The ground-state spin of Fe₈ as a sulfide-bridged trigonal prism with both ends capped

Sites 1, 2, 4, 6, 7, 8 are Fe²⁺ (s = 2); sites 3, 5 are Fe³⁺ (s = 5/2). H = Σ J Sᵢ·Sⱼ over 15 bonds (model values, cm⁻¹):
J = 250 on 2–3, 3–4, 5–6, 5–7
J = 200 on 1–3, 2–5, 3–6, 5–8
J = 150 on 1–4, 7–8
J = 50 on 1–2, 2–4, 4–7, 6–7, 6–8
Without diagonalizing, which total spin from 0 to 17 has the least energy E(S)? M is the total Sᶻ.

Bounds, including those in the coupled state's steps, are rounded outwards (lower ones down, upper ones up) unless marked “about”. Differences and the percentage come from the printed bounds.

Lieb–Mattis fails on the loop 1–2–3–1, with its 3 antiferromagnetic bonds. A best collinear state turns 3, 5 down and frustrates 1–2, 1–4, 2–4, 4–7, 6–7, 6–8, 7–8, for an energy −11200 + 2×2200 = −6800 and |M| = 7.

S(A) sums the spins on the sites A, and a ⊗ b → c gives the sizes of two spins and of their sum. In a coupled state Sᵢ acts as gᵢS(A) (projection theorem), with g = 1 at first. Joining A to B adds the energy K times the product S(A)·S(B), where K = Σ J gᵢgⱼ over the bonds between them:
  Align S(2,6) to 4: g = 1/2.
  S₁ with S₄, 2 ⊗ 2 → 2: product (6 − 6 − 6)/2 = −3, K = 150, energy −450; g scales by 1/2 and 1/2.
  S(1,4) with S(2,6), 2 ⊗ 4 → 6: product (42 − 6 − 20)/2 = 8, K = 2×50×(1/2)×(1/2) = 25, energy 200; g scales by (6 + 8)/42 = 1/3 and 2/3.
  S₇ with S₈, 2 ⊗ 2 → 2: product (6 − 6 − 6)/2 = −3, K = 150, energy −450; g scales by 1/2 and 1/2.
  S(1,2,4,6) with S₃, 6 ⊗ 5/2 → 7/2: product (15.75 − 42 − 8.75)/2 = −17.5, K = 200×(1/6) + 250×(1/3) + 250×(1/6) + 200×(1/3) = 225, energy −3937.5; g scales by (42 − 17.5)/15.75 = 14/9 and −5/9.
  S(1,2,3,4,6) with S(7,8), 7/2 ⊗ 2 → 11/2: product (35.75 − 15.75 − 6)/2 = 7, K = 50×(7/27)×(1/2) + 2×50×(1/2)×(14/27) = 875/27, energy 6125/27; g scales by (15.75 + 7)/35.75 = 7/11 and 4/11.
  S(1,2,3,4,6,7,8) with S₅, 11/2 ⊗ 5/2 → 3: product (12 − 35.75 − 8.75)/2 = −16.25, K = 200×(98/297) + 250×(98/297) + 250×(2/11) + 200×(2/11) = 7600/33, energy < −3742.4.
So min E ≤ −2×450 + 200 − 3937.5 + 6125/27 − 3742.4 < −8153.0, with S = 3. A matrix-product state certifies E(4) ≤ −8374.7. Any sector with a lower bound above that is out.

Split H − 1155M into solvable pieces, whose minima add up to a lower bound. M′ is a piece's own M:
  −40 S₁·S₂ is least at 2 ⊗ 2 → 4: 40×(−4) = −160; likewise S₆·S₈
  −40 S₂·S₄ is least at 2 ⊗ 2 → 4: 40×(−4) = −160; likewise S₆·S₇
  50 S₄·S₇ − 200M′ is least at 2 ⊗ 2 → 3: 50×0 − 200×3 = −600
  30 S₃·S(2,4) − 75M′ is least at 5/2 ⊗ 4 → 3/2: 30×(−12.5) − 75×(3/2) = −487.5; likewise S₅·S(6,7)
  80 S₃·S(2,6) − 200M′ is least at 5/2 ⊗ 4 → 3/2: 80×(−12.5) − 200×(3/2) = −1300; likewise S₅·S(2,6)
  20 S₃·S(4,6) − 50M′ is least at 5/2 ⊗ 4 → 3/2: 20×(−12.5) − 50×(3/2) = −325; likewise S₅·S(2,7)
  50 S₃·S(1,4,6) − 225M′ is least at 5/2 ⊗ 6 → 7/2: 50×(−17.5) − 225×(7/2) = −1662.5; likewise S₅·S(2,7,8)
  30 S(1,3,4)² − 200M′ is least at spin 5/2: 30×8.75 − 200×(5/2) = −237.5; likewise S(5,7,8)²
  45 S(1,2,3,4)² − 405M′ is least at spin 7/2: 45×15.75 − 405×(7/2) = −708.75; likewise S(5,6,7,8)²
  50 S(2,6)·S(3,5) is least at 4 ⊗ 5 → 1: 50×(−24) = −1200
Bonds in several pieces get their full J: 90 − 40 = 50 on 1–2, 2–4; 90 + 60 + 50 = 200 on 1–3; 90 + 60 = 150 on 1–4; 90 + 80 + 50 + 30 = 250 on 2–3; 80 + 2×50 + 20 = 200 on 2–5; 90 + 60 + 50 + 30 + 20 = 250 on 3–4 (and bonds equivalent by symmetry). The pieces' fields total 405 + 225 + 200 = 830 on 1, 8; 405 + 225 + 2×200 + 75 + 50 = 1155 on 2…7. The field missing on single spins costs at most 2×325×2 = 1300. Subtract the squares' s(s+1) terms, 3652.5. The sum is −2×160 − 2×160 − 600 − 2×487.5 − 2×1300 − 2×325 − 2×1662.5 − 2×237.5 − 2×708.75 − 1200 − 1300 − 3652.5 = −16835, so at M = S, E(S) ≥ −16835 + 1155S. That reaches −8374.7 at S ≈ 7.32, and excludes S ≥ 8.

A moment bound minimizes ⟨H⟩ requiring only ⟨O†O⟩ ≥ 0 for spin polynomials O of a given degree (at degree 3, scalars and vectors on connected sites), and that S² acts as S(S+1) in the moments used. Optimality adds two facts about a sector's lowest state: ⟨[H, Sᵢ·Sⱼ×Sₖ]⟩ = 0, and ⟨[O, [H, O]]⟩ ≥ 0 for O = Σ c Sᵢ·Sⱼ. Certified bounds on E(S) (costs are for S = 4), with a dash where one wasn't run:
S | multiplets | degree 1 (16 moments, <0.1 s) ≥ | degree 2 (230, 0.1 s) ≥ | + optimality (230, 0.3 s) ≥ | + degree 3 (1474, 2 s) ≥ | trial ≤
0 | 1325 | −9272.6 | −7962.0 | – | – | –
1 | 3785 | −9741.3 | −8172.8 | – | – | –
2 | 5720 | −10006.5 | −8330.1 | – | – | –
3 | 6910 | −10196.7 | −8421.6 | −8414.5 | −8370.8 | −8362.8
4 | 7285 | −10308.3 | −8434.0 | −8427.1 | −8383.9 | −8374.7
5 | 6925 | −10333.8 | −8356.7 | −8350.9 | −8311.2 | −8307.8
6 | 6025 | −10266.7 | −8183.1 | – | – | –
7 | 4831 | −10102.5 | −7905.8 | – | – | –
The spins not listed are already excluded.

Degree 1 removes none; degree 2 removes S = 0, 1, 2, 5, 6 and 7; optimality removes none; degree 3 removes S = 3. E(4) is enclosed to 9.2 cm⁻¹ (0.11% of 8374.7). So the ground state has S = 4, and not the collinear 7. The lowest level of another spin lies between −8370.8 + 8374.7 = 3.9 and −8362.8 + 8383.9 = 21.1 cm⁻¹ higher. In H − hM, no higher spin crosses before h = −8311.2 + 8374.7 = 63.5 cm⁻¹, about 68 T at g = 2 (0.9337 cm⁻¹ per tesla).

Uncertified mean ⟨Sᶻᵢ⟩ at M = S = 4 in the last relaxation (trial state in brackets): 1.29 (1.30) on {1,8}, 1.66 (1.66) on {2,6}, −1.90 (−1.90) on {3,5}, 0.95 (0.94) on {4,7}.